A one-dimensional cluster ABCD with contact forces

The real line holds one particle A of mass 1, one particle B of mass 1, one particle C of mass 4 and a fixed centre D. H = Σpᵢ²/2mᵢ + Σgᵢⱼδ(xᵢ − xⱼ) over six pairs (ħ = 1), where g(AB) = 2, g(AC) = −1, g(AD) = −1, g(BC) = −4, g(BD) = 2 and g(CD) = −1. Is ABCD stable, and where is the bottom E of its spectrum?

Decimal bounds are rounded outwards (lower ones down, upper ones up). Percentages come from the printed bounds.

A pair of reduced mass μ has the cusp exp(−κ|x|), with κ = −μg: κ(AB) = −2 × 1/2 = −1, κ(AC) = 1 × 4/5 = 4/5, κ(AD) = 1 × 1 = 1, κ(BC) = 4 × 4/5 = 16/5, κ(BD) = −2 × 1 = −2 and κ(CD) = 1 × 4 = 4. So AC is bound at −½ × 4/5 × 1 = −2/5, AD is bound at −½ × 1 × 1 = −1/2, BC is bound at −½ × 16/5 × 4 = −32/5 and CD is bound at −½ × 4 × 1 = −2.

Share each particle's kinetic energy equally among its attractive pairs (two for A, one for B, three for C), which then have reduced masses μ(AC) = 12/7, μ(AD) = 2, μ(BC) = 12/13 and μ(CD) = 12. Dropping the AB and BD repulsion leaves E ≥ −Σμg²/2 = −1387/91 ≥ −15.2418.

Barta: E is at least the least Hψ/ψ of any positive ψ. The product ψ of the six cusps cancels every δ, and decays in each gap at the rate a = Σκ of the pairs spanning it. With vᵢ = −∂ᵢ ln ψ/mᵢ, the twelve orderings up to reflection have
ordering | a | v | Hψ/ψ = −Σ½mv² | probability
ABCD | 4/5, 3, 3 | −4/5, −11/5, 0, 0 | −137/50 | 3/140
ABDC | 4/5, 3, 8 | −4/5, −11/5, 0, 2 | −537/50 | 9/1120
ACBD | 4/5, 36/5, 3 | −4/5, −8/5, 21/5, 0 | −713/50 | 1/112
ACDB | 4/5, 36/5, 1/5 | −4/5, −8/5, 0, 1/5 | −273/50 | 15/112
ADBC | 4/5, 9/5, 8 | −4/5, 0, −31/5, 2 | −1377/50 | 3/224
ADCB | 4/5, 9/5, 1/5 | −4/5, 0, 2/5, 1/5 | −33/50 | 15/28
BACD | 1/5, 3, 3 | −1/5, −14/5, 0, 0 | −197/50 | 3/35
BADC | 1/5, 3, 8 | −1/5, −14/5, 0, 2 | −597/50 | 9/280
BCAD | 1/5, 9/5, 3 | −1/5, −2/5, −6/5, 0 | −53/50 | 1/7
BDAC | 1/5, 36/5, 8 | −1/5, 0, −4/5, 2 | −417/50 | 3/224
CABD | 8, 36/5, 3 | −2, 4/5, 21/5, 0 | −857/50 | 1/1120
CBAD | 8, 9/5, 3 | −2, 31/5, −6/5, 0 | −1397/50 | 1/280
The least value, in CBAD, proves E ≥ −1397/50 = −27.9400. The probabilities go as 1/Πa, and averaging gives E ≤ −989/350 ≤ −2.8257.

The v need not be a gradient. Squaring ∂ᵢ + mᵢvᵢ proves E ≥ −max Σ½mv² whenever the separation speeds of two neighbours, before and after their exchange, add up to at least −2g: −4 for AB, 2 for AC, 2 for AD, 8 for BC, −4 for BD and 2 for CD. The centre D keeps v = 0. The optimum rounds to this, with v reversed and negated in mirror images.
ordering | v | Σ½mv²
ABCD | −1.56, −3.62, −0.03, 0 | 7.7708
ABDC | 0, 0, 0, 1.97 | 7.7618
ACBD | 0, −0.88, 3.53, 0 | 7.77925
ACDB | −1.29, −1.86, 0, 0 | 7.75125
ADBC | −0.46, 0, −3.5, 0.88 | 7.7796
ADCB | −1.15, 0, 0.14, 3.76 | 7.76925
BACD | −1.54, −3.48, −0.53, 0 | 7.8028
BADC | 0, −2.62, 0, 1.47 | 7.754
BCAD | −3.84, 0.1, −0.85, 0 | 7.75405
BDAC | 0, 0, −0.62, 1.95 | 7.7972
CABD | −1.12, 1.79, 2.63, 0 | 7.5693
CBAD | −0.81, 3.25, −1.54, 0 | 7.77925
In ADBC, for instance, AD has 0.46 + 1.54 = 2 with DABC, DB has −3.5 + 0 = −3.5 with ABDC and BC has 4.38 + 3.62 = 8 with ADCB. Hence E ≥ −7.8028.

For an upper bound, let the rate in a gap depend freely on the two groups that it separates: a = 1 for A–BCD, 3.2 for B–ACD, 3.2 for C–ABD, 1 for D–ABC, 4.5 for AB–CD, 4.5 for AC–BD and 0.01 for AD–BC.
ordering | probability, rounded to sum to 1 | v | Σ½mv² | contacts Σga
ABCD | 0.0018 | −1, −3.5, 0.875, 0 | 8.156 | 2 − 18 − 1 = −17
ABDC | 0.0005 | −1, −3.5, 0, 0.8 | 7.905 | 2 + 9 − 3.2 = 7.8
ACBD | 0.0018 | −1, −0.875, 3.5, 0 | 8.156 | −1 − 18 + 2 = −17
ACDB | 0.0005 | −1, −0.875, 0, 3.2 | 7.151 | −1 − 4.5 + 6.4 = 0.9
ADBC | 0.2485 | −1, 0, −3.19, 0.8 | 6.868 | −1 + 0.02 − 12.8 = −13.78
ADCB | 0.2485 | −1, 0, −0.7975, 3.2 | 6.892 | −1 − 0.01 − 12.8 = −13.81
BACD | 0.0005 | −3.2, −1.3, 0.875, 0 | 7.496 | 6.4 − 4.5 − 1 = 0.9
BADC | 0.0002 | −3.2, −1.3, 0, 0.8 | 7.245 | 6.4 − 4.5 − 3.2 = −1.3
BCAD | 0.2485 | −3.2, 0.7975, −0.99, 0 | 6.882 | −12.8 − 0.01 − 1 = −13.81
BDAC | 0.0002 | −3.2, 0, 1.3, 0.8 | 7.245 | 6.4 − 4.5 − 3.2 = −1.3
CABD | 0.0005 | −0.8, −1.3, 3.5, 0 | 8.250 | −3.2 + 9 + 2 = 7.8
CBAD | 0.2485 | −0.8, 3.19, −0.99, 0 | 6.858 | −12.8 + 0.02 − 1 = −13.78
The unrounded entries give E ≤ −6.8804, and sums of 3, 8 and 24 such functions give −6.8937, −6.8976 and −6.8997 (0.51 s).

Against E ≤ −69/10, the energy of separated fragments, relative gaps are 121% for shared kinetic energy, 305% for Barta and 13% for the unrounded v, whose bound is −7.7713 (30 ms). Dropping the AB repulsion lowers that to −8.636. Dropping the BD repulsion lowers that to −9.006.

The same bound on the fragments gives thresholds of at least −7.3011 for A + BCD, −69/10 for AD + BC, at least −6.4001 for D + ABC, at least −3.6358 for B + ACD, −2 for AB + CD, at least −0.5001 for C + ABD and −2/5 for AC + BD. The upper bound is not below the value for A + BCD, so stability is left open.